Raising a lower bound with T1 and T2 operators, a few at a time: 6 electrons in 5 orbitals of ethanethiol with its C2–S bond stretched to 2.50 Å, with one electron removed

Ethanethiol (C₂H₆S, SMILES CCS, with its heavy atoms numbered from the left), with its C2–S bond stretched from 1.83 to 2.50 Å. Bond lengths in Å: S–H9 1.33. We keep 6 electrons in 5 delocalized RHF/def2-SVP orbitals, named by their main parts, and freeze the other 28. Filled in the mean field: 1 = s(S) + σ(S–H9) + σ(C2–S), 2 = s(S) − σ(S–H9), 3 = s(S) − σ(C2–S). Empty: 4 = σ*(C2–S), 5 = σ*(S–H9).

Let a_p and b_p remove an up and a down electron from orbital p, and E_pq = a_p†a_q + b_p†b_q. Then H = Σ h_pq E_pq + ½ Σ (pq|rs) (E_pq E_rs − δ_qr E_ps) is defined by these rounded integrals, with h_pq = h_qp and (pq|rs) = (qp|rs) = (rs|pq). Any others are set to zero. That can drop small repulsion integrals, apart from their mean field, which we add to h. With that and the rounding, this H is only a model of the active space. Energies are in millihartree.
h11 = −2903, h22 = −2414, h33 = −2120, h44 = −1697, h55 = −1901, h12 = 29, h13 = −24, h14 = 124, h15 = −200, h23 = −41, h24 = 102, h25 = 86, h34 = −320, h35 = −5, h45 = 8
(11|11) = 512, (11|22) = 456, (11|33) = 378, (11|44) = 320, (11|55) = 470, (22|22) = 455, (22|33) = 345, (22|44) = 298, (22|55) = 455, (33|33) = 391, (33|44) = 382, (33|55) = 325, (44|44) = 464, (44|55) = 276, (55|55) = 527
(12|12) = 117, (13|13) = 63, (14|14) = 35, (15|15) = 70, (23|23) = 31, (24|24) = 19, (25|25) = 106, (34|34) = 121, (35|35) = 14, (45|45) = 10
(11|12) = −36, (11|13) = 14, (11|14) = −27, (11|15) = 56, (11|23) = 17, (11|24) = −27, (11|25) = −9, (11|34) = 99, (22|12) = −21, (22|13) = 12, (22|14) = −25, (22|23) = 19, (22|24) = −29, (22|34) = 75, (33|12) = 29, (33|13) = −9, (33|14) = −12, (33|15) = 38, (33|23) = −6, (33|25) = −34, (33|34) = 12, (44|12) = 27, (44|13) = −36, (44|14) = −10, (44|15) = 29, (44|23) = −32, (44|24) = 12, (44|25) = −28, (44|34) = −76, (55|12) = −85, (55|13) = 10, (55|14) = −18, (55|23) = 18, (55|24) = −22, (55|25) = 69, (55|34) = 80, (55|35) = 6
(12|13) = 7, (12|14) = −10, (12|23) = 5, (12|24) = −10, (12|25) = −82, (12|35) = −11, (12|45) = 8, (13|14) = 35, (13|23) = 29, (13|25) = −11, (13|34) = 34, (13|35) = 15, (13|45) = 16, (14|23) = 10, (14|24) = 15, (14|25) = 9, (14|34) = −11, (14|35) = 13, (14|45) = 10, (15|25) = −40, (15|34) = 23, (23|24) = 5, (23|25) = −5, (23|34) = 30, (24|25) = 8, (24|34) = −26, (25|34) = −11, (25|35) = 9, (25|45) = −8, (34|45) = 5, (35|45) = 9

Here we take one electron away, and keep the same orbitals and geometry.

E₀ is the lowest energy of this finite-basis H for N↑ = 3 up and N↓ = 2 down electrons. Write u_p = a_p†a_p and d_p = b_p†b_p for the occupations. ⟨H⟩ is linear in the moments, the expectation values of normal-ordered products, which make up the reduced density matrices (RDMs). As H is real, we can take the state to be real, so that a product and its adjoint have the same moment. Minimizing ⟨H⟩ over all values of the moments that meet a chosen set of necessary conditions is a semidefinite program, and gives a lower bound (the variational 2-RDM method, or bootstrap).

The N-representability conditions that we impose are:
- Sum rules: ⟨(N↑ − 3)X⟩ = ⟨(N↓ − 2)X⟩ = 0, where X is 1, a_p†a_q or b_p†b_q.
- The square O†O has ⟨O†O⟩ ≥ 0 for every real combination O of the operators in a chosen basis, so that their moment matrix ⟨A†B⟩ is positive semidefinite. It has a block for each way of changing N↑ and N↓: a†a (with b†b and 1), a†b, b†a, aa, ba, bb, a†a†, a†b†, b†b†, a, b, a† and b†. Complete blocks give the P (pair), Q (hole pair) and G (particle–hole) conditions.

For a cubic operator O, the three-body terms cancel in the anticommutator {O†, O} = O†O + OO†, which we take as its square. So ⟨{O†, O}⟩ ≥ 0 is one more condition on the same moments (Erdahl). Cubic operators in the basis get blocks of their own, with entries ⟨{A†, B}⟩. The blocks are a†aa (with b†ba), b†bb (with a†ba), a†bb and b†aa, which if complete give the T2 condition, and aaa, baa, bba and bbb, which give T1.

This H is small enough to diagonalize, so we do that first. To make a trial state, we take the main kets of the exact lowest state, and optimize and round their amplitudes. This trial state, which we don't normalize, gives an upper bound. In its kets, pq creates the singlet pair a_p†b_q† + a_q†b_p†, pp creates a_p†b_p†, and a lone p creates a_p†.
ψ = 1000|11 22 3⟩ − 85|11 55 3⟩ + 73|11 33 2⟩ + 50|11 34 2⟩ + 48|22 34 1⟩ − 36|11 25 3⟩ − 30|12 55 3⟩ − 30|22 55 3⟩ + 27|22 33 4⟩ + 24|15 22 3⟩ − 23|11 44 2⟩ − 21|22 44 3⟩ − 19|11 44 3⟩ + 16|11 22 4⟩ − 16|13 22 5⟩ + 15|22 33 1⟩ + 13|13 22 4⟩ − 12|25 33 1⟩ + 11|12 44 3⟩ + 11|22 45 1⟩ − 10|11 23 4⟩ + 10|11 25 4⟩ + 9|14 33 2⟩ + 8|11 55 2⟩ + 7|11 22 5⟩ − 7|15 22 4⟩ − 7|34 55 1⟩ − 6|11 33 5⟩ + 6|11 35 4⟩ + 6|13 25 4⟩ + 5|11 23 5⟩ + 4|25 44 1⟩ − 4|33 55 2⟩ + 3|11 24 5⟩ − 3|13 44 2⟩ + 3|15 33 4⟩ − 3|15 44 3⟩ − 3|22 55 4⟩ − 3|34 55 2⟩ + 3|44 55 3⟩ + 2|11 34 5⟩ + 2|12 33 5⟩ − 2|12 55 4⟩ − 2|13 55 4⟩ + 2|22 34 5⟩ − 2|22 55 1⟩ + 2|25 34 1⟩ + 2|25 44 3⟩ − 2|33 55 4⟩
Its energy is U ≈ −8875.045, and its correlation energy, counted from the determinant of its most occupied natural orbitals, is 23. The orbitals hold 1.99, 1.97, 1.01, 0.01 and 0.03 electrons, each rounded separately. By the gap we mean U minus the lower bound, and by a gain or loss a rise or fall of the lower bound. We also use E₀ to judge our progress and decide when to stop.

We start with every linear and quadratic operator in the basis. The bound is then −8877.128.

At each step we look for single operators or small groups that would rule out the current minimizer, and shortlist them, mainly by cheap estimates that use ψ. We try each candidate by solving again, and keep the one that raises the bound most per operator. Those that we show or work through are picked afterwards: the winner, and a sample that favours large gains and violations. Choices are made before rounding, and ties or very near ties are broken arbitrarily. Gains, losses and computed bounds follow from the rounded gaps, so a very small gain or loss shows as zero. Moments, matrix entries, weights and other diagnostics are each rounded from unrounded values, so they can disagree in the last digits, or show as zero when small. Numbers are computed in floating point unless they are called proved. Proved bounds are rounded outwards, and the windows between them come from the printed numbers, as do percentages. By the minimizer we mean the optimal moments, taken near their analytic centre if they aren't unique.

The dual solution is a certificate: it writes ⟨H⟩ as the bound plus nonnegative terms, such as weighted squares. A term's slack is its value in ψ, so the slacks add up to the gap and show where the bound, or ψ, falls short. In a tight certificate, an operator's square can therefore have a large weight only if the operator nearly annihilates ψ. A certificate's split into squares isn't unique, so squares that we quote in different places can come from different splits.

Step 1. The gap is 2.083. We try 24 candidates, and show 4.
Slack in each block or other part of the certificate, leaving out any that rounds to zero: a†a 1.05, a†b 0.31, b†a 0.04, ba 0.15, bb 0.12, a†a† 0.10, a†b† 0.31.
Terms with most slack, taking at most one from each block: the square of b1†b2 − 0.83 d5 + 0.78 a1†a2 + 0.7 + … with weight 88 has 0.31; the square of a1†b1† + 0.4 a2†b2† + 0.36 a1†b2† + 0.33 a2†b1† + … with weight 382 has 0.14; the square of b5b2 − 0.43 b5b1 − 0.22 b3b2 + 0.16 b4b2 + … with weight 243 has 0.11.
The off-diagonal moments that lower the minimizer's energy most, relative to ψ, are ⟨a1†b1†b5a5⟩ = −0.041 (−0.030 in ψ; coefficient 140 in ⟨H⟩, counting every term with this moment), ⟨a3†b1†b5a4⟩ = −0.035 (−0.018 in ψ; coefficient 46 in ⟨H⟩) and ⟨a1†b1†b3a4⟩ = −0.036 (−0.026 in ψ; coefficient 70 in ⟨H⟩).
Gains from some candidates: b2a4a1, b2a4a2, b1a5a3 and b5a5a4 → 0.027; b2a5a1 and b2a5a2 → 0.026; b5b1a1, b5b2a1, b5b1a2, b4b2a2 and b5b2a5 → 0.097; b3b1a4, b4b1a4, b2b1a5 and b5b1a5 → 0.005.
A larger group can help where its members can't. So when progress is slow, we may also add many of a block's operators at once, and repeatedly drop those that the certificate needs least. Of the groups along the way that are small enough for one step (never over 14) and keep over 15% of the gain that the pruning starts with, we take the one that gains most per operator. Blocks that are hardly violated or lack fewer than four operators are left out. A dash means that the operators added gain too little to be worth pruning, or that pruning left no such group. In blocks a†aa and b†bb the pruning starts from only 64 of the missing operators.
block | lowest eigenvalue if complete | missing operators | gain from all | group left by pruning | its gain | per operator
a†aa | −0.0057 | 175 | 2.021 | – | – | –
b†bb | −0.0065 | 175 | 2.022 | – | – | –
a†bb | −0.0026 | 50 | 1.177 | a1†b3b1, a1†b5b1, a2†b5b3, a3†b5b3, a3†b5b4, a4†b4b1, a4†b5b2, a5†b3b1, a5†b5b1, a5†b3b2, a5†b4b2, a5†b5b2, a5†b5b3, a5†b5b4 | 0.273 | 0.020
b†aa | −0.0041 | 50 | 1.301 | b1†a5a1, b1†a4a2, b1†a5a2, b1†a4a3, b2†a2a1, b3†a3a1, b4†a3a1 | 0.238 | 0.034
baa | −0.0038 | 50 | 1.626 | b1a3a1, b3a4a1, b5a4a1, b2a5a1, b3a5a1, b4a5a1, b2a3a2, b2a4a2, b3a4a2, b1a5a2, b2a5a2, b3a4a3, b5a5a3 | 0.436 | 0.034
bba | −0.0026 | 50 | 1.671 | b5b1a1, b5b2a1, b2b1a2, b5b1a2, b5b2a2, b2b1a5, b5b1a5, b5b2a5 | 0.356 | 0.045
We keep b5b1a1, b5b2a1, b2b1a2, b5b1a2, b5b2a2, b2b1a5, b5b1a5 and b5b2a5.

Step 2. The gap is 1.727. We try 30 candidates, and show 7.
Gains from some candidates: b3a5a2, b3a5a3 and b4a5a3 → 0.036; b2b1a1 → 0.020; b4b1a1 → 0.008; b4b2a2 → 0.060; b3b2a3 → 0.006; b2b1a4 → 0.009; b5b4a5 → 0.040.
We again add many operators at once and prune them. In blocks a†aa and b†bb the pruning starts from only 64 of the missing operators.
block | lowest eigenvalue if complete | missing operators | gain from all | group left by pruning | its gain | per operator
a†aa | −0.0054 | 175 | 1.665 | – | – | –
b†bb | −0.0062 | 175 | 1.666 | a2†b1a3, a2†b5a4, a3†b2a2, a5†b1a4, a5†b2a4 | 0.052 | 0.010
a†bb | −0.0024 | 50 | 0.968 | a1†b5b1, a1†b5b3, a2†b5b3, a2†b5b4, a3†b2b1, a3†b4b3, a3†b5b3, a4†b3b2, a4†b5b2, a5†b3b1, a5†b5b1, a5†b3b2, a5†b4b2, a5†b5b2 | 0.164 | 0.012
b†aa | −0.0039 | 50 | 1.086 | b1†a5a1, b1†a4a2, b1†a5a2, b1†a4a3, b2†a2a1, b3†a3a1, b4†a3a1, b5†a3a2 | 0.247 | 0.031
baa | −0.0039 | 50 | 1.358 | b1a3a1, b3a4a1, b5a4a1, b3a5a1, b4a5a1, b2a3a2, b2a4a2, b3a4a2, b5a4a2, b1a5a2, b3a4a3, b5a5a3, b1a5a4, b4a5a4 | 0.373 | 0.027
bba | −0.0025 | 42 | 1.315 | b2b1a1, b4b1a1, b4b3a1, b5b3a1, b3b2a2, b5b4a2, b2b1a3, b3b2a3, b5b3a3, b5b4a3, b3b1a4, b4b3a4, b3b1a5, b4b1a5 | 0.450 | 0.032
We keep b4b2a2, which takes three electrons from s(S) − σ(S–H9) and σ*(C2–S).

If a square averages to −v at the minimizer, forcing it up to zero should raise the bound by about kv²/2, where k is its stiffness. A new operator often gains more than that, since it allows other squares too. One extra solve gives the stiffness of every square: 1/k = gᵀ(∇²Φ)⁻¹g, where g is the gradient of that average with respect to the independent moments, and Φ = −μ Σ log det is the interior-point solver's barrier, summed over the blocks and scalar inequalities, at the central path's point with μ = gap/200.

Step 3. The gap is 1.667. We try 48 candidates, and show 10.
The minimizer has ⟨d3⟩ = 0.0150 (0.0117 in ψ) and ⟨u3d5⟩ = 0.0101 (0.0117 in ψ). For A = b5b2a1, B = b5b3a3, C = b5b1a1 and D = b5b1a2,
⟨{A†, A}⟩ = 1 − ⟨u1⟩ − ⟨d2⟩ − ⟨d5⟩ + ⟨u1d2⟩ + ⟨u1d5⟩ + ⟨d2d5⟩ = 0.00171
⟨{A†, B}⟩ = ⟨a1†b2†b3a3⟩ = −0.00024, ⟨{B†, B}⟩ = 1 − ⟨u3⟩ − ⟨d3⟩ − ⟨d5⟩ + ⟨u3d3⟩ + ⟨u3d5⟩ + ⟨d3d5⟩ = 0.00055
⟨{A†, C}⟩ = −⟨b1†b2⟩ + ⟨u1b1†b2⟩ + ⟨d5b1†b2⟩ = 0.00370, ⟨{B†, C}⟩ = ⟨a1†b1†b3a3⟩ = 0.00052, ⟨{C†, C}⟩ = 1 − ⟨u1⟩ − ⟨d1⟩ − ⟨d5⟩ + ⟨u1d1⟩ + ⟨u1d5⟩ + ⟨d1d5⟩ = 0.00912
⟨{A†, D}⟩ = ⟨a1†b2†b1a2⟩ = 0.00080, ⟨{B†, D}⟩ = ⟨a2†b1†b3a3⟩ = −0.00040, ⟨{C†, D}⟩ = −⟨a1†a2⟩ + ⟨d1a1†a2⟩ + ⟨d5a1†a2⟩ = 0.0022, ⟨{D†, D}⟩ = 1 − ⟨u2⟩ − ⟨d1⟩ − ⟨d5⟩ + ⟨u2d1⟩ + ⟨u2d5⟩ + ⟨d1d5⟩ = 0.0027
So O = A + 0.8B − 0.5C + 0.2D has ⟨{O†, O}⟩ = −0.00030, against 0.0010 in ψ.
Adding b5b3a3 would give the enlarged matrix the lowest eigenvalue −0.00033, whose eigenvector's square has stiffness 120000, which suggests a gain of 0.007. It gains 0.009.
Other candidates:
add | lowest eigenvector of the enlarged matrix | eigenvalue −v | eigenvector's square in ψ | k | kv²/2 | gain
b2†a5a3, b5†a4a2, b5†a5a3 | 0.8 b5†a5a3 + 0.5 b2†a5a3 − 0.2 b5†a4a2 | −0.00056 | 0.0011 | 43000 | 0.007 | 0.010
b2a4a1, b2a4a2, b5a5a4 | 0.8 b2a4a2 − 0.6 b2a4a1 − 0.09 b5a5a4 | −0.0011 | 0.0027 | 16000 | 0.010 | 0.012
b3a5a1, b3a5a2, b3a5a3 | 0.7 b3a5a3 − 0.5 b3a5a2 + 0.5 b3a5a1 | −0.0012 | 0.00078 | 34000 | 0.024 | 0.034
b3a4a2, b3a5a2, b3a5a3 | 0.9 b3a5a3 − 0.5 b3a5a2 − 0.2 b3a4a2 | −0.0010 | 0.0010 | 34000 | 0.017 | 0.024
b3a5a2, b3a5a3, b4a5a3 | 0.7 b3a5a3 − 0.6 b3a5a2 − 0.4 b4a5a3 | −0.0013 | 0.00058 | 44000 | 0.037 | 0.050
b3b1a2 | 0.7 b5b2a2 − 0.4 b5b1a5 − 0.4 b5b1a1 + 0.3 b3b1a2 + … | −0.00029 | 0.00042 | 200000 | 0.008 | 0.018
b3b2a2 | 0.7 b5b1a5 − 0.5 b5b2a2 − 0.3 b5b2a5 + 0.2 b3b2a2 + … | −0.00029 | 0.00058 | 430000 | 0.018 | 0.037
b2b1a4 | 0.8 b2b1a4 − 0.3 b5b1a2 + 0.3 b2b1a5 − 0.2 b5b2a2 + … | −0.00069 | 0.00049 | 39000 | 0.009 | 0.016
b5b3a5 | 0.7 b5b1a5 − 0.5 b5b2a1 − 0.4 b5b2a5 + 0.03 b5b3a5 + … | −0.00034 | 0.00068 | 300000 | 0.017 | 0.039
We keep b5b3a5, which takes three electrons from s(S) − σ(C2–S) and σ*(S–H9).

Step 4. The gap is 1.628. We try 48 candidates, and show 8.
The minimizer has ⟨u3u5⟩ = 0.0110 (0.0131 in ψ). For A = b5†a5a3, B = b2†a5a3 and C = b5†a4a2,
⟨{A†, A}⟩ = ⟨d5⟩ + ⟨u3u5⟩ − ⟨u3d5⟩ − ⟨u5d5⟩ = 0.0031
⟨{A†, B}⟩ = ⟨b2†b5⟩ − ⟨u3b2†b5⟩ − ⟨u5b2†b5⟩ = −0.00453, ⟨{B†, B}⟩ = ⟨d2⟩ + ⟨u3u5⟩ − ⟨u3d2⟩ − ⟨u5d2⟩ = 0.0070
⟨{A†, C}⟩ = ⟨a2†a4†a5a3⟩ = 0.0035, ⟨{B†, C}⟩ = 0, ⟨{C†, C}⟩ = ⟨d5⟩ + ⟨u2u4⟩ − ⟨u2d5⟩ − ⟨u4d5⟩ = 0.011
So O = A + 0.6B − 0.3C has ⟨{O†, O}⟩ = −0.00093, against 0.0016 in ψ.
Adding b2†a5a3, b5†a4a2 and b5†a5a3 would give eigenvalue −0.00059 and stiffness 43000, so we expect 0.007. They gain 0.010, though none of them helps alone.
Other candidates:
add | eigenvector | −v | in ψ | k | kv²/2 | gain
b3a4a2, b3a5a3 | b3a5a3 − 0.3 b3a4a2 | −0.00054 | 0.00091 | 30000 | 0.004 | 0.006
b3a5a2, b3a5a3, b4a5a3 | 0.7 b3a5a3 − 0.5 b3a5a2 − 0.4 b4a5a3 | −0.0014 | 0.00059 | 44000 | 0.043 | 0.053
b3b2a1 | 0.7 b5b2a1 + 0.4 b5b1a2 − 0.4 b3b2a1 + 0.3 b2b1a5 + … | −0.00024 | 0.00024 | 430000 | 0.012 | 0.035
b3b2a2 | 0.7 b5b2a2 − 0.4 b3b2a2 − 0.4 b5b2a1 − 0.3 b2b1a5 + … | −0.00038 | 0.00034 | 180000 | 0.013 | 0.040
b2b1a4 | 0.8 b2b1a4 − 0.4 b5b1a2 + 0.3 b2b1a5 − 0.2 b5b2a2 + … | −0.00065 | 0.00048 | 41000 | 0.009 | 0.015
b5b1a4 | 0.8 b5b1a5 − 0.3 b5b2a2 − 0.3 b4b2a2 + 0.2 b5b1a4 + … | −0.00016 | 0.00088 | 370000 | 0.005 | 0.012
b5b3a4 | 0.7 b5b1a2 − 0.5 b5b1a1 + 0.4 b5b2a2 − 0.024 b5b3a4 + … | −0.00040 | 0.00058 | 180000 | 0.014 | 0.026
We keep b3b2a2, which takes three electrons from s(S) − σ(S–H9) and s(S) − σ(C2–S).

Step 5. The gap is 1.588. We try 30 candidates, and show 9.
The minimizer has ⟨u4⟩ = 0.0104 (0.0083 in ψ) and ⟨u4d2⟩ = 0.0027 (0.0034 in ψ). For A = b2b1a4, B = b2b1a5 and C = b5b1a2,
⟨{A†, A}⟩ = 1 − ⟨u4⟩ − ⟨d1⟩ − ⟨d2⟩ + ⟨u4d1⟩ + ⟨u4d2⟩ + ⟨d1d2⟩ = 0.00023
⟨{A†, B}⟩ = −⟨a4†a5⟩ + ⟨d1a4†a5⟩ + ⟨d2a4†a5⟩ = −0.00130, ⟨{B†, B}⟩ = 1 − ⟨u5⟩ − ⟨d1⟩ − ⟨d2⟩ + ⟨u5d1⟩ + ⟨u5d2⟩ + ⟨d1d2⟩ = 0.0033
⟨{A†, C}⟩ = ⟨a2†b5†b2a4⟩ = 0.0002, ⟨{B†, C}⟩ = ⟨a2†b5†b2a5⟩ = 0.0017, ⟨{C†, C}⟩ = 1 − ⟨u2⟩ − ⟨d1⟩ − ⟨d5⟩ + ⟨u2d1⟩ + ⟨u2d5⟩ + ⟨d1d5⟩ = 0.0026
So O = A + 0.5B − 0.3C has ⟨{O†, O}⟩ = −0.00064, against 0.00081 in ψ.
Adding b2b1a4 would give eigenvalue −0.00065 and stiffness 45000, so we expect 0.010. It gains 0.018.
Other candidates:
add | eigenvector | −v | in ψ | k | kv²/2 | gain
b3b2a1 | 0.6 b5b2a1 − 0.4 b3b2a1 − 0.3 b5b2a2 + 0.3 b2b1a5 + … | −0.00038 | 0.00035 | 230000 | 0.017 | 0.050
b5b3a1 | 0.5 b5b2a2 + 0.4 b5b1a2 − 0.4 b5b3a1 + 0.3 b5b1a5 + … | −0.00017 | 0.00054 | 120000 | 0.002 | 0.003
b5b3a1, b5b3a3 | 0.7 b5b3a3 + 0.6 b5b3a1 + 0.2 b5b2a1 + 0.2 b3b2a2 + … | −0.00092 | 0.00045 | 45000 | 0.019 | 0.026
b3b1a2 | 0.6 b5b1a2 + 0.5 b5b2a2 − 0.4 b5b1a1 + 0.4 b3b1a2 + … | −0.00042 | 0.00042 | 98000 | 0.009 | 0.017
b5b2a3 | 0.5 b5b2a2 + 0.5 b5b1a2 − 0.4 b5b1a1 + 0.2 b5b2a3 + … | −0.00023 | 0.00040 | 280000 | 0.007 | 0.017
b5b3a3 | 0.6 b5b3a3 + 0.4 b5b1a2 + 0.4 b5b1a5 + 0.3 b5b2a1 + … | −0.00035 | 0.00045 | 110000 | 0.007 | 0.012
b5b1a4 | 0.8 b5b1a5 − 0.3 b4b2a2 − 0.3 b5b2a5 + 0.2 b5b1a4 + … | −0.00018 | 0.00088 | 290000 | 0.005 | 0.013
b5b3a4 | 0.7 b5b1a2 − 0.5 b5b1a1 + 0.4 b5b2a2 − 0.022 b5b3a4 + … | −0.00040 | 0.00051 | 190000 | 0.015 | 0.030
We keep b3b2a1.

Step 6. The gap is 1.538. We try 48 candidates, and show 6.
Terms with most slack: the square of b1†b3 + 0.92 b2†b5 + 0.61 b1†b4 − 0.64 + … with weight 67 has 0.15; the square of b5b1a5 − 0.55 b5b2a1 − 0.38 b5b2a2 − 0.38 b2b1a5 + … with weight 90 has 0.13.
Off the diagonal, the energy is lowered most by ⟨a1†b1†b5a5⟩ = −0.036 (−0.030 in ψ; coefficient 140 in ⟨H⟩), ⟨a3†a4⟩ = 0.0192 (0.0182 in ψ; coefficient −640 in ⟨H⟩) and ⟨a1†b1†b3a4⟩ = −0.033 (−0.026 in ψ; coefficient 70 in ⟨H⟩).
Gains from some candidates: b3a5a2, b3a5a3 and b4a5a3 → 0.038; b5b3a1 → 0.004; b5b3a1, b3b1a3 and b5b3a3 → 0.031; b5b3a1 and b5b3a3 → 0.025; b3b1a2 → 0.023; b5b3a4 → 0.026.
We again add many operators at once and prune them. In blocks a†aa and b†bb the pruning starts from only 64 of the missing operators.
block | lowest eigenvalue if complete | missing operators | gain from all | group left by pruning | its gain | per operator
a†aa | −0.0046 | 175 | 1.476 | – | – | –
b†bb | −0.0054 | 175 | 1.477 | a2†b1a3, a2†b5a4, a5†b2a3, a5†b1a4, a5†b2a4, a5†b3a4 | 0.052 | 0.0087
a†bb | −0.0022 | 50 | 0.808 | – | – | –
b†aa | −0.0033 | 50 | 0.932 | b1†a5a1, b1†a4a2, b1†a5a2, b1†a4a3, b2†a2a1, b3†a3a1, b4†a3a1 | 0.221 | 0.032
baa | −0.0034 | 50 | 1.198 | b1a3a1, b3a4a1, b5a4a1, b1a5a1, b3a5a1, b4a5a1, b2a3a2, b2a4a2, b3a4a2, b1a5a2, b1a5a3, b5a5a3 | 0.200 | 0.017
bba | −0.0021 | 38 | 1.126 | b2b1a1, b4b1a1, b4b3a1, b5b3a1, b5b4a1, b2b1a3, b4b1a3, b3b2a3, b5b3a3, b5b4a3, b4b3a4, b5b4a4, b3b1a5, b4b3a5 | 0.419 | 0.030
We keep b1†a5a1, b1†a4a2, b1†a5a2, b1†a4a3, b2†a2a1, b3†a3a1 and b4†a3a1.

Step 7. The gap is 1.317. We try 48 candidates, and show 10.
Slack by part: a†a 0.47, a†b 0.20, b†a 0.02, ba 0.13, bb 0.06, a†a† 0.05, a†b† 0.13, b†aa 0.07, bba 0.19.
The minimizer has ⟨u4⟩ = 0.0103 (0.0083 in ψ) and ⟨u2u4⟩ = 0.0065 (0.0075 in ψ). For A = b5a4a2, B = b2a4a2 and C = b5a5a3,
⟨{A†, A}⟩ = 1 − ⟨u2⟩ − ⟨u4⟩ − ⟨d5⟩ + ⟨u2u4⟩ + ⟨u2d5⟩ + ⟨u4d5⟩ = 0.00208
⟨{A†, B}⟩ = −⟨b2†b5⟩ + ⟨u2b2†b5⟩ + ⟨u4b2†b5⟩ = −0.00327, ⟨{B†, B}⟩ = 1 − ⟨u2⟩ − ⟨u4⟩ − ⟨d2⟩ + ⟨u2u4⟩ + ⟨u2d2⟩ + ⟨u4d2⟩ = 0.0081
⟨{A†, C}⟩ = ⟨a2†a4†a5a3⟩ = 0.00379, ⟨{B†, C}⟩ = 0, ⟨{C†, C}⟩ = 1 − ⟨u3⟩ − ⟨u5⟩ − ⟨d5⟩ + ⟨u3u5⟩ + ⟨u3d5⟩ + ⟨u5d5⟩ = 0.0130
So O = A + 0.4B − 0.3C has ⟨{O†, O}⟩ = −0.00034, against 0.0010 in ψ.
Adding b2a4a2, b5a4a2 and b5a5a3 would give eigenvalue −0.00027 and stiffness 34000, so we expect 0.001. They gain 0.001.
Other candidates:
add | eigenvector | −v | in ψ | k | kv²/2 | gain
b2†a4a3 | 0.6 b1†a5a1 − 0.6 b1†a4a3 − 0.3 b2†a4a3 − 0.3 b1†a5a2 + … | −0.00026 | 0.00046 | 470000 | 0.016 | 0.030
b5†a3a2 | 0.7 b1†a4a3 − 0.6 b1†a5a1 + 0.4 b1†a5a2 + 0.01 b5†a3a2 + … | −0.000084 | 0.00035 | 2700000 | 0.010 | 0.016
b5b3a1, b3b1a3, b5b3a3 | 0.6 b5b3a3 + 0.6 b5b3a1 + 0.4 b5b2a1 + 0.2 b3b2a2 + … | −0.00067 | 0.00042 | 51000 | 0.011 | 0.018
b3b1a2 | 0.6 b5b1a2 + 0.4 b5b2a2 + 0.4 b3b1a2 + 0.4 b3b2a2 + … | −0.00055 | 0.00053 | 96000 | 0.015 | 0.028
b5b1a3 | 0.6 b5b1a2 − 0.5 b3b2a2 + 0.3 b5b2a2 + 0.2 b5b1a3 + … | −0.00029 | 0.00050 | 130000 | 0.005 | 0.008
b3b2a3 | 0.5 b3b2a3 + 0.4 b3b2a1 + 0.4 b5b2a2 − 0.4 b3b2a2 + … | −0.00047 | 0.00052 | 90000 | 0.010 | 0.014
b5b2a3 | 0.7 b5b2a2 − 0.4 b5b1a1 − 0.3 b5b1a5 + 0.2 b5b2a3 + … | −0.00033 | 0.00036 | 170000 | 0.009 | 0.017
b5b1a4 | 0.8 b5b1a5 − 0.3 b5b2a2 − 0.3 b4b2a2 + 0.3 b5b1a4 + … | −0.00018 | 0.00079 | 320000 | 0.005 | 0.013
b4b3a5 | 0.5 b5b2a1 − 0.5 b5b1a5 + 0.5 b2b1a5 − 0.01 b4b3a5 + … | −0.000076 | 0.00061 | 1200000 | 0.003 | 0.014
We keep b2†a4a3, which takes two electrons from s(S) − σ(C2–S) and σ*(C2–S) and puts one into s(S) − σ(S–H9).

Step 8. The gap is 1.287. We try 48 candidates, and show 7.
The minimizer has ⟨d3⟩ = 0.0140 (0.0117 in ψ). For A = b5b2a1, B = b3b2a3, C = b5b1a1 and D = b3b2a1,
⟨{A†, A}⟩ = 1 − ⟨u1⟩ − ⟨d2⟩ − ⟨d5⟩ + ⟨u1d2⟩ + ⟨u1d5⟩ + ⟨d2d5⟩ = 0.00175
⟨{A†, B}⟩ = ⟨a1†b5†b3a3⟩ = −0.00074, ⟨{B†, B}⟩ = 1 − ⟨u3⟩ − ⟨d2⟩ − ⟨d3⟩ + ⟨u3d2⟩ + ⟨u3d3⟩ + ⟨d2d3⟩ = 0.00214
⟨{A†, C}⟩ = −⟨b1†b2⟩ + ⟨u1b1†b2⟩ + ⟨d5b1†b2⟩ = 0.00367, ⟨{B†, C}⟩ = 0, ⟨{C†, C}⟩ = 1 − ⟨u1⟩ − ⟨d1⟩ − ⟨d5⟩ + ⟨u1d1⟩ + ⟨u1d5⟩ + ⟨d1d5⟩ = 0.0092
⟨{A†, D}⟩ = −⟨b3†b5⟩ + ⟨u1b3†b5⟩ + ⟨d2b3†b5⟩ = 0.00031, ⟨{B†, D}⟩ = −⟨a1†a3⟩ + ⟨d2a1†a3⟩ + ⟨d3a1†a3⟩ = −0.00155, ⟨{C†, D}⟩ = ⟨b1†b5†b3b2⟩ = 0.00107, ⟨{D†, D}⟩ = 1 − ⟨u1⟩ − ⟨d2⟩ − ⟨d3⟩ + ⟨u1d2⟩ + ⟨u1d3⟩ + ⟨d2d3⟩ = 0.0026
So O = A + 0.6B − 0.4C + 0.4D has ⟨{O†, O}⟩ = −0.00025, against 0.00052 in ψ.
Adding b3b2a3 would give eigenvalue −0.00037 and stiffness 96000, so we expect 0.007. It gains 0.009.
Other candidates:
add | eigenvector | −v | in ψ | k | kv²/2 | gain
b2†a4a1 | 0.6 b1†a4a3 − 0.6 b1†a5a1 + 0.3 b1†a5a2 − 0.2 b2†a4a1 + … | −0.000093 | 0.00036 | 960000 | 0.004 | 0.011
b2†a5a1, b2†a5a2, b3†a4a2 | 0.7 b2†a5a2 + 0.5 b3†a4a2 − 0.3 b1†a4a3 − 0.2 b2†a5a1 + … | −0.00039 | 0.00079 | 27000 | 0.002 | 0.013
b4†a2a1 | 0.7 b1†a5a1 − 0.6 b1†a4a3 − 0.3 b1†a5a2 − 0.009 b4†a2a1 + … | −0.000056 | 0.00032 | 3000000 | 0.005 | 0.010
b5†a3a2 | 0.7 b1†a4a3 − 0.6 b1†a5a1 + 0.3 b1†a5a2 + 0.012 b5†a3a2 + … | −0.00013 | 0.00040 | 2000000 | 0.017 | 0.024
b3b1a2 | 0.5 b5b1a2 + 0.5 b5b2a2 + 0.4 b3b1a2 − 0.3 b5b1a1 + … | −0.00048 | 0.00047 | 98000 | 0.011 | 0.021
b4b2a5 | 0.6 b5b2a1 + 0.4 b2b1a5 − 0.4 b5b1a5 − 0.08 b4b2a5 + … | −0.000060 | 0.00049 | 2400000 | 0.004 | 0.013
We keep b5†a3a2, which takes two electrons from s(S) − σ(S–H9) and s(S) − σ(C2–S) and puts one into σ*(S–H9).

Step 9. The gap is 1.263. We try 48 candidates, and show 7.
Gains from some candidates: b1†a5a3 and b2†a5a3 → 0.012; b2†a5a3 and b3†a4a3 → 0.007; b3†a2a1 → 0.021; b4†a3a2 → 0.010; b3b1a2 → 0.019; b5b1a3 → 0.003; b4b2a5 → 0.012.
We again add many operators at once and prune them. In blocks a†aa and b†bb the pruning starts from only 64 of the missing operators.
block | lowest eigenvalue if complete | missing operators | gain from all | group left by pruning | its gain | per operator
a†aa | −0.0033 | 175 | 1.201 | – | – | –
b†bb | −0.0036 | 175 | 1.202 | – | – | –
a†bb | −0.0017 | 50 | 0.604 | – | – | –
b†aa | −0.0022 | 41 | 0.657 | b1†a3a1, b1†a4a1, b1†a3a2, b1†a5a4, b2†a3a1, b2†a4a1, b2†a4a2, b2†a5a3, b3†a4a3, b4†a2a1, b4†a4a3, b5†a3a1, b5†a5a3, b5†a5a4 | 0.186 | 0.013
baa | −0.0022 | 50 | 0.923 | – | – | –
bba | −0.0018 | 38 | 0.908 | b2b1a1, b4b1a1, b4b3a1, b5b3a1, b5b4a1, b3b1a2, b4b1a3, b3b2a3, b4b2a3, b5b3a3, b5b4a3, b4b1a4, b4b3a4, b3b2a5 | 0.280 | 0.020
We keep b3†a2a1.

Step 10. The gap is 1.242. We try 48 candidates, and show 7.
Gains from some candidates: b1†a4a1 → 0.007; b1†a5a3 and b2†a5a3 → 0.013; b2†a4a1 → 0.017; b2†a5a3, b3†a4a3 and b5†a5a4 → 0.007; b2†a5a3 and b3†a5a3 → 0.012; b3b1a2 → 0.017; b3b1a2, b5b3a3 and b2b1a4 → 0.042.
We again add many operators at once and prune them. In blocks a†aa and b†bb the pruning starts from only 64 of the missing operators.
block | lowest eigenvalue if complete | missing operators | gain from all | group left by pruning | its gain | per operator
a†aa | −0.0033 | 175 | 1.180 | – | – | –
b†bb | −0.0035 | 175 | 1.181 | – | – | –
a†bb | −0.0017 | 50 | 0.593 | – | – | –
b†aa | −0.0021 | 40 | 0.636 | b1†a3a1, b1†a4a1, b1†a3a2, b1†a5a4, b2†a3a1, b2†a4a1, b2†a4a2, b2†a5a3, b3†a4a3, b4†a2a1, b4†a4a3, b5†a3a1, b5†a5a3, b5†a5a4 | 0.206 | 0.015
baa | −0.0020 | 50 | 0.902 | – | – | –
bba | −0.0018 | 38 | 0.896 | b2b1a1, b4b1a1, b4b3a1, b5b3a1, b5b4a1, b4b1a3, b3b2a3, b4b2a3, b5b3a3, b5b4a3, b4b1a4, b4b3a4, b3b1a5, b4b3a5 | 0.252 | 0.018
We keep b2b1a1, b4b1a1, b4b3a1, b5b3a1, b5b4a1, b4b1a3, b3b2a3, b4b2a3, b5b3a3, b5b4a3, b4b1a4, b4b3a4, b3b1a5 and b4b3a5.

Step 11. The gap is 0.990. We try 31 candidates, and show 6.
Terms with most slack: the square of b5b1a5 + 0.49 b3b2a1 + 0.42 b4b3a1 + 0.39 b5b3a3 + … with weight 95 has 0.10; the square of a2†a5 + 0.84 b2†b5 − 0.83 b1†b5 − 0.4 b1†b2 + … with weight 90 has 0.08.
The minimizer has ⟨d3⟩ = 0.0135 (0.0117 in ψ) and ⟨a4†b2†b3a5⟩ = 0.0010 (0.0001 in ψ; coefficient 0 in ⟨H⟩). For A = b3b1a5, B = b2b1a4, C = b3b2a2 and D = b4b3a5,
⟨{A†, A}⟩ = 1 − ⟨u5⟩ − ⟨d1⟩ − ⟨d3⟩ + ⟨u5d1⟩ + ⟨u5d3⟩ + ⟨d1d3⟩ = 0.00332
⟨{A†, B}⟩ = ⟨a4†b2†b3a5⟩ = 0.00099, ⟨{B†, B}⟩ = 1 − ⟨u4⟩ − ⟨d1⟩ − ⟨d2⟩ + ⟨u4d1⟩ + ⟨u4d2⟩ + ⟨d1d2⟩ = 0.00116
⟨{A†, C}⟩ = ⟨a2†b2†b1a5⟩ = 0.00228, ⟨{B†, C}⟩ = −⟨a2†b3†b1a4⟩ = 0.00020, ⟨{C†, C}⟩ = 1 − ⟨u2⟩ − ⟨d2⟩ − ⟨d3⟩ + ⟨u2d2⟩ + ⟨u2d3⟩ + ⟨d2d3⟩ = 0.0096
⟨{A†, D}⟩ = ⟨b1†b4⟩ − ⟨u5b1†b4⟩ − ⟨d3b1†b4⟩ = −0.0462, ⟨{B†, D}⟩ = 0, ⟨{C†, D}⟩ = −⟨a2†b2†b4a5⟩ = 0.0035, ⟨{D†, D}⟩ = 1 − ⟨u5⟩ − ⟨d3⟩ − ⟨d4⟩ + ⟨u5d3⟩ + ⟨u5d4⟩ + ⟨d3d4⟩ = 0.968
So O = A − 0.7B − 0.2C + 0.05D has ⟨{O†, O}⟩ = −0.00024, against 0.0014 in ψ.
Adding b2b1a4 would give eigenvalue −0.00085 and stiffness 36000, so we expect 0.013. It gains 0.030.
Other candidates:
add | eigenvector | −v | in ψ | k | kv²/2 | gain
b3†a4a1 | 0.7 b1†a5a1 − 0.4 b1†a4a3 − 0.4 b1†a5a2 − 0.3 b3†a4a1 + … | −0.00021 | 0.00045 | 170000 | 0.004 | 0.011
b3b1a2 | 0.6 b5b1a2 + 0.5 b3b1a2 + 0.4 b3b2a2 + 0.3 b5b2a2 + … | −0.00063 | 0.00020 | 110000 | 0.022 | 0.039
b5b4a2 | 0.4 b5b4a2 − 0.3 b3b1a5 + 0.3 b3b2a1 + 0.3 b4b3a1 + … | −0.00020 | 0.00024 | 450000 | 0.009 | 0.018
b5b1a4 | 0.5 b2b1a5 − 0.5 b5b1a5 + 0.3 b5b3a1 − 0.3 b5b1a4 + … | −0.00017 | 0.00032 | 280000 | 0.004 | 0.010
b5b4a5 | 0.5 b4b2a2 + 0.4 b4b1a1 + 0.3 b2b1a5 − 0.05 b5b4a5 + … | −0.00029 | 0.00012 | 640000 | 0.027 | 0.046
We keep b5b4a5, which takes three electrons from σ*(C2–S) and σ*(S–H9). To see why b4b2a2 and b5b4a5 go together, note that (b4b2a2)†|11 55 3⟩ = −(b5b4a5)†|11 22 3⟩. These kets have amplitudes −85 and 1000 in ψ, so they cancel in the adjoint of b4b2a2 − 0.085 b5b4a5. Its square averages to 0.0029 in ψ, against 0.010 for b4b2a2 alone.

Step 12. The gap is 0.944. We try 31 candidates, and show 6.
Gains from some candidates: b3†a4a1 → 0.009; b3b1a2 → 0.041; b5b1a3 → 0.013; b2b1a4 → 0.026; b5b1a4 → 0.010; b5b4a4 → 0.022.
We again add many operators at once and prune them. In blocks a†aa and b†bb the pruning starts from only 64 of the missing operators.
block | lowest eigenvalue if complete | missing operators | gain from all | group left by pruning | its gain | per operator
a†aa | −0.0022 | 175 | 0.884 | – | – | –
b†bb | −0.0027 | 175 | 0.883 | – | – | –
a†bb | −0.0013 | 50 | 0.426 | – | – | –
b†aa | −0.0015 | 40 | 0.524 | – | – | –
baa | −0.0016 | 50 | 0.660 | – | – | –
bba | −0.0015 | 23 | 0.598 | b3b1a2, b2b1a3, b4b2a4, b3b2a5 | 0.170 | 0.043
We keep b3b1a2, b2b1a3, b4b2a4 and b3b2a5.

At step 7 we also tried adding many operators at once and pruning them, but got no better small group. With 41 operators added, the bound is −8875.819 and the gap is 0.774. We stop here to keep the program small.

To judge what completing one block would gain, we can add up kv²/2 over the negative eigenvectors that it would have at the last minimizer:
block | lowest eigenvalue | Σ kv²/2 | gain
a†aa | −0.0019 | 1.9 | 0.714
b†bb | −0.0026 | 1.7 | 0.714
a†bb | −0.0012 | 0.19 | 0.297
b†aa | −0.0014 | 0.24 | 0.406
aaa | 0 | 0 | 0.000
baa | −0.0014 | 0.33 | 0.513
bba | −0.0013 | 0.23 | 0.428
bbb | 0 | 0 | 0.000
Completing every cubic block would leave a gap of 0.048.

To see which of the first 11 choices still matter, we take each out of the final basis in turn:
operators | gain when added | loss if removed now
b5b1a1, b5b2a1, b2b1a2, b5b1a2, b5b2a2, b2b1a5, b5b1a5, b5b2a5 | 0.356 | 0.830
b4b2a2 | 0.060 | 0.069
b5b3a5 | 0.039 | 0.071
b3b2a2 | 0.040 | 0.076
b3b2a1 | 0.050 | 0.034
b1†a5a1, b1†a4a2, b1†a5a2, b1†a4a3, b2†a2a1, b3†a3a1, b4†a3a1 | 0.221 | 0.120
b2†a4a3 | 0.030 | 0.008
b5†a3a2 | 0.024 | 0.008
b3†a2a1 | 0.021 | 0.016
b2b1a1, b4b1a1, b4b3a1, b5b3a1, b5b4a1, b4b1a3, b3b2a3, b4b2a3, b5b3a3, b5b4a3, b4b1a4, b4b3a4, b3b1a5, b4b3a5 | 0.252 | 0.426
b5b4a5 | 0.046 | 0.042

Call an orbital full if it holds over 1.5 electrons in ψ, empty if under 0.5, and otherwise half-full. This is what the bound loses when a whole class of operators is taken out of the basis, leaving aside the constant and any linear operators:
takes electrons from | puts them into | operators | loss
empty, full | full | 3 | 0.120
empty, half-full | full | 2 | 0.088
full, full | full | 1 | 0.010
full, full | half-full | 1 | 0.016
full, half-full | half-full | 1 | 0.114
full, half-full | empty | 2 | 0.086
full, full, full | – | 2 | 0.182
empty, full, full | – | 7 | 0.681
full, full, half-full | – | 4 | 0.220
empty, full, half-full | – | 6 | 0.201
empty, empty, full | – | 5 | 0.225
full, half-full, half-full | – | 1 | 0.086
empty, half-full, half-full | – | 1 | 0.064
empty, empty, half-full | – | 4 | 0.203
empty, empty, empty | – | 1 | 0.042

The sum-of-squares certificate for the conditions that we chose, rounded to rational numbers and verified in exact arithmetic, proves E₀ ≥ −8875.820. These are some of its main squares:
weight | operator | slack
236 | b5b2a1 + 0.75 b5b1a2 − 0.46 b5b2a2 − 0.42 b5b1a1 + … | 0.02
195 | b2b1a5 + 0.3 b4b2a2 + 0.3 b5b1a2 − 0.26 b5b2a2 + … | 0.03
97 | b5b2a2 + 0.61 b4b2a2 + 0.51 b4b1a1 − 0.47 b5b1a5 + … | 0.02
87 | b1†a5a1 − 0.84 b1†a4a3 − 0.58 b1†a5a2 + 0.24 b1†a4a2 + … | 0.04
62 | b4b1a4 − 0.87 b5b1a5 + 0.66 b3b2a5 + 0.66 b5b3a1 + … | 0.06
43 | b3b2a3 + 0.86 b4b1a1 − 0.65 b3b2a2 + 0.61 b4b2a3 + … | 0.01
Since b4b1a4 takes an electron from the nearly empty σ*(C2–S), and its adjoint puts an electron into the nearly full orbital 1, both nearly annihilate ψ, and its square averages to only 0.0042 there.
Since b4b1a1 takes an electron from the nearly empty σ*(C2–S), and its adjoint puts an electron into the nearly full orbital 1, both nearly annihilate ψ, and its square averages to only 0.0049 there.

With the trial state, we have proved −8875.820 ≤ E₀ ≤ −8875.044, a window of 0.776, or 3.4% of ψ's correlation energy. Our earlier diagonalization gave E₀ ≈ −8875.091, so the lower bound is off by 0.729 and the upper by 0.047.